A quantum Hall bilayer at total filling 1/2 of graphene's N = 3 Landau level, with bare Coulomb repulsion

Spin-polarized electrons, half in each of two infinite planes, are confined to graphene's N = 3 Landau level, at total filling ν = 1/2, with no tunnelling. Lengths are in magnetic lengths ℓ, and energies in e²/ℓ. The pair potential is v(r) = 1/r, with transform v̂(k) = 2π/k. The level's form factor is F = 1 − (5/4)x + (1/4)x² − (1/96)x³, with x = k². Between the layers it is v_o = v(√(r² + d²)), for separations d = 0.3, 0.6 and 1.5. We bound ε, the least interaction energy per particle less the uniform mean field, in this projected model.

Bounds are rounded outwards: lower ones and their terms down, and upper ones (the trial states' energies) up. Gaps and percentages come from the printed numbers.

A particle has on average aₘ ≥ 0 partners of relative angular momentum m in its own layer, and bₘ ≥ 0 in the other. The guiding centres Rⱼ have three nonnegative structure factors s = ⟨|Σⱼσⱼ exp(ik·Rⱼ)|²⟩/N, averaged over angles. In s₊, σ = 1 and the mean density's peak is removed; in s₋, σ = ±1 by layer; and in sₓ, σ flips the layer. With [f] = ∫s f exp(−x/2) dx, x = k² and Laguerre's Lₘ(x),

aₘ = 1/2 − 2(−1)ᵐ + ([Lₘ]₊ + [Lₘ]₋)/2, bₘ = 1/2 + ([Lₘ]₊ − [Lₘ]₋)/2, [Lₘ]ₓ = (−1)ᵐ(2 − bₘ).

The last relation holds because swapping a pair's labels is, by the statistics, swapping its positions. Likewise aₘ = 0 for even m. With U_± = F²(v̂ ± v̂_o)/(8π), ε = ε₀ + ([U₊]₊ + [U₋]₋)/2, where ε₀ = −½∫(U₊ + U₋) exp(−x/2) dx = −0.31517, rounded down. Since s ≥ 0, any W ≤ U has [W] ≤ [U], and any Y ≥ 0 has [Y] ≥ 0. A certificate is a W whose moment the constraints bound from below. Interval arithmetic proves each inequality for all x > 0.

d = 0.3.
W₊ = 0.02693L₀ − 0.000005L₁ + 0.013635L₂ + 0.003455L₃ + 0.014385L₄ + 0.01465L₅ + 0.007445L₆ + 0.00073L₇ = 0.081225 − 0.2182x + 0.383815x²/2 − 0.381945x³/6 + 0.22486x⁴/24 − 0.07465x⁵/120 + 0.012555x⁶/720 − 0.00073x⁷/5040 ≤ U₊
W₋ = 0.01621L₀ + 0.000005L₁ + 0.007745L₂ + 0.003465L₃ + 0.009035L₄ + 0.0085L₅ + 0.004395L₆ + 0.00045L₇ = 0.049805 − 0.13405x + 0.232725x²/2 − 0.228255x³/6 + 0.13321x⁴/24 − 0.04432x⁵/120 + 0.007545x⁶/720 − 0.00045x⁷/5040 ≤ U₋
Y = 0.00001L₀ − 0.00001L₁ + 0.00001L₂ − 0.00001L₃ + 0.00001L₄ = 0.00001 − 0.00002x + 0.00004x²/2 − 0.00003x³/6 + 0.00001x⁴/24 ≥ 0

x | 0.5 | 1 | 1.5 | 2 | 4.8 | 5.8 | 6.2 | 10.4
U₊ | 0.1217 | 0.00005 | 0.0418 | 0.0995 | 0.0266 | 0.0025 | 0.0211 | 1.181
W₊ | 0.0127 | 0.00004 | 0.0138 | 0.0343 | 0.0086 | 0.0025 | 0.0185 | 1.041
U₋ | 0.0129 | 7×10⁻⁶ | 0.0076 | 0.0208 | 0.0084 | 0.0009 | 0.0075 | 0.5306
W₋ | 0.0075 | −0.0007 | 0.0076 | 0.0205 | 0.0084 | 0.0004 | 0.0068 | 0.5303
Y | 4×10⁻⁶ | 5×10⁻⁶ | 0.00001 | 0.00002 | 0.00004 | 0.0001 | 0.0001 | 0.0012

So [W₊]₊ + [W₋]₋ − [Y]ₓ = 0.13696 − 0.16245ν + 0.01073b₀ + 0.0059b₂ + 0.00692a₃ + 0.00536b₄ + 0.02315a₅ + 0.00615b₅ + 0.00305b₆ + 0.00118a₇ + 0.00028b₇, and ε ≥ −0.31517 + 0.02786 = −0.28731.

d = 0.6.
W₊ = 0.0293L₀ − 0.00005L₁ + 0.0132L₂ + 0.00595L₃ + 0.0155L₄ + 0.015L₅ + 0.0077L₆ + 0.00105L₇ = 0.08765 − 0.23475x + 0.4116x²/2 − 0.4087x³/6 + 0.24275x⁴/24 − 0.08325x⁵/120 + 0.01505x⁶/720 − 0.00105x⁷/5040 ≤ U₊
W₋ = 0.0252L₀ + 0.00005L₁ + 0.0111L₂ + 0.00605L₃ + 0.0138L₄ + 0.0131L₅ + 0.0069L₆ + 0.00105L₇ = 0.07725 − 0.20985x + 0.3686x²/2 − 0.367x³/6 + 0.21955x⁴/24 − 0.07655x⁵/120 + 0.01425x⁶/720 − 0.00105x⁷/5040 ≤ U₋
Y = 0.0001L₀ − 0.0001L₁ + 0.0001L₂ − 0.0001L₃ + 0.0001L₄ = 0.0001 − 0.0002x + 0.0004x²/2 − 0.0003x³/6 + 0.0001x⁴/24 ≥ 0

x | 0.5 | 1 | 1.3 | 1.6 | 4.5 | 5.6 | 6.1 | 10.3
U₊ | 0.1113 | 0.00004 | 0.0168 | 0.0470 | 0.0395 | 0.00001 | 0.0122 | 0.9514
W₊ | 0.0138 | 0.00002 | 0.0070 | 0.0192 | 0.0248 | −0.0003 | 0.0089 | 0.8828
U₋ | 0.0233 | 0.00001 | 0.0055 | 0.0170 | 0.0222 | 9×10⁻⁶ | 0.0077 | 0.7093
W₋ | 0.0113 | −0.0009 | 0.0054 | 0.0163 | 0.0218 | −0.0024 | 0.0037 | 0.7083
Y | 0.00004 | 0.0001 | 0.0001 | 0.0001 | 0.0004 | 0.0006 | 0.0007 | 0.0115

So [W₊]₊ + [W₋]₋ − [Y]ₓ = 0.16 − 0.1753ν + 0.0042b₀ + 0.0022b₂ + 0.012a₃ + 0.0018b₄ + 0.0281a₅ + 0.0019b₅ + 0.0008b₆ + 0.0021a₇, and ε ≥ −0.31517 + 0.03617 = −0.27900.

d = 1.5.
W₊ = 0.034L₀ − 0.00005L₁ + 0.01365L₂ + 0.0088L₃ + 0.01795L₄ + 0.017L₅ + 0.009L₆ + 0.00175L₇ = 0.1021 − 0.2767x + 0.4895x²/2 − 0.49185x³/6 + 0.2992x⁴/24 − 0.10775x⁵/120 + 0.02125x⁶/720 − 0.00175x⁷/5040 ≤ U₊
W₋ = 0.0336L₀ + 0.00005L₁ + 0.01335L₂ + 0.0089L₃ + 0.01805L₄ + 0.0171L₅ + 0.0091L₆ + 0.00185L₇ = 0.102 − 0.2787x + 0.4947x²/2 − 0.49885x³/6 + 0.3048x⁴/24 − 0.11055x⁵/120 + 0.02205x⁶/720 − 0.00185x⁷/5040 ≤ U₋
Y = 0.0002L₀ − 0.0001L₁ + 0.0001L₂ − 0.0001L₃ + 0.0001L₄ − 0.0001L₅ + 0.0001L₆ − 0.0001L₇ = 0.0001 + 0.0004x − 0.0012x²/2 + 0.0022x³/6 − 0.0024x⁴/24 + 0.0016x⁵/120 − 0.0006x⁶/720 + 0.0001x⁷/5040 ≥ 0

x | 0.5 | 1 | 1.1 | 1.8 | 4.5 | 5 | 6.2 | 10.5
U₊ | 0.09056 | 0.00003 | 0.00215 | 0.05297 | 0.03214 | 0.01056 | 0.01464 | 0.8877
W₊ | 0.01544 | −0.00023 | 0.00163 | 0.03384 | 0.03047 | 0.01018 | 0.00699 | 0.8835
U₋ | 0.04398 | 0.00002 | 0.00141 | 0.04048 | 0.02958 | 0.00985 | 0.01396 | 0.8740
W₋ | 0.01486 | −0.00068 | 0.00123 | 0.03380 | 0.02882 | 0.00797 | 0.00352 | 0.8664
Y | 0.00019 | 0.00018 | 0.00018 | 0.00019 | 0.00058 | 0.00063 | 0.00094 | 0.01126

So [W₊]₊ + [W₋]₋ − [Y]ₓ = 0.1848 − 0.2042ν + 0.0006b₀ + 0.0004b₂ + 0.0177a₃ + 0.0341a₅ + 0.0036a₇, and ε ≥ −0.31517 + 0.04135 = −0.27382.

Upper bounds come from Hartree–Fock states. In a coherent one every electron is in the layers' even superposition, and in a staggered one each layer has its own shifted copy of the pattern.

State | d = 0.3 | d = 0.6 | d = 1.5
coherent uniform occupation | −0.1432 | −0.1344 | −0.1199
coherent stripes | −0.2484 (period 6.7) | −0.2354 (period 6.7) | −0.2115 (period 6.7)
coherent triangular Wigner crystal | −0.2305 | −0.2203 | −0.1999
coherent triangular crystal of 2-particle bubbles | −0.2311 | −0.2207 | −0.2002
coherent triangular crystal of 3-particle bubbles | −0.2442 | −0.2320 | −0.2091
coherent triangular crystal of 4-particle bubbles | −0.2468 | −0.2343 | −0.2109
coherent triangular crystal of 5-particle bubbles | −0.2422 | −0.2300 | −0.2075
staggered stripes | −0.2394 (period 12.6) | −0.2260 (period 6.5) | −0.2270 (period 6.6)
staggered triangular Wigner crystal | −0.2221 | −0.2195 | −0.2158
staggered square Wigner crystal | −0.2242 | −0.2227 | −0.2202
staggered square crystal of 2-particle bubbles | −0.2405 | −0.2407 | −0.2407

Optimized lower bounds follow, first from the pair constraints up to a given m, and last with one group of them left out.

Constraints | d = 0.3 | d = 0.6 | d = 1.5 | Time
s ≥ 0 alone | −0.3152 | −0.3152 | −0.3152 | –
m ≤ 1 | −0.3152 | −0.3152 | −0.3152 | 0.2 s
m ≤ 3 | −0.3152 | −0.3152 | −0.3152 | 0.2 s
m ≤ 5 | −0.3040 | −0.3018 | −0.3010 | 0.2 s
m ≤ 7 | −0.2872 | −0.2782 | −0.2723 | 0.3 s
m ≤ 11 | −0.2864 | −0.2779 | −0.2709 | 1.1 s
m ≤ 15 | −0.2862 | −0.2776 | −0.2707 | 0.6 s
m ≤ 19 | −0.2861 | −0.2776 | −0.2707 | 0.9 s
m ≤ 19 without the statistics' zeros | −0.2868 | −0.2776 | −0.2711 | –
m ≤ 18 without aₘ ≥ 0 | −0.3138 | −0.3137 | −0.3137 | –
m ≤ 19 without bₘ ≥ 0 | −0.2899 | −0.2793 | −0.2712 | –
m ≤ 19 without sₓ ≥ 0 | −0.2861 | −0.2776 | −0.2707 | –

With gaps relative to the best trial energy:
At d = 0.3, −0.2861 ≤ ε ≤ −0.2484 (15%).
At d = 0.6, −0.2776 ≤ ε ≤ −0.2407 (15%).
At d = 1.5, −0.2707 ≤ ε ≤ −0.2407 (12%).

The first amplitudes at the relaxations' optima are uncertified, and 0 means under 0.0005.

m | 0 | 1 | 2 | 3 | 4 | 5 | 6 | 7
pseudopotential Vₘ in a layer | 0.470 | 0.349 | 0.345 | 0.310 | 0.306 | 0.282 | 0.247 | 0.214
d = 0.3, Vₘ across | 0.426 | 0.340 | 0.323 | 0.298 | 0.284 | 0.262 | 0.236 | 0.212
d = 0.3, aₘ | 0 | 0.79 | 0 | 0 | 0 | 0 | 0 | 0
d = 0.3, bₘ | 0 | 1.35 | 0 | 1.43 | 0 | 0 | 0 | 2.28
d = 0.6, Vₘ across | 0.390 | 0.326 | 0.305 | 0.283 | 0.267 | 0.247 | 0.226 | 0.207
d = 0.6, aₘ | 0 | 0.72 | 0 | 0 | 0 | 0 | 0 | 0
d = 0.6, bₘ | 0 | 1.34 | 0 | 1.58 | 0 | 0 | 0 | 2.10
d = 1.5, Vₘ across | 0.309 | 0.279 | 0.260 | 0.243 | 0.228 | 0.214 | 0.201 | 0.189
d = 1.5, aₘ | 0 | 0.78 | 0 | 0 | 0 | 0 | 0 | 0
d = 1.5, bₘ | 0 | 1.11 | 0 | 1.82 | 0 | 0 | 0 | 2.44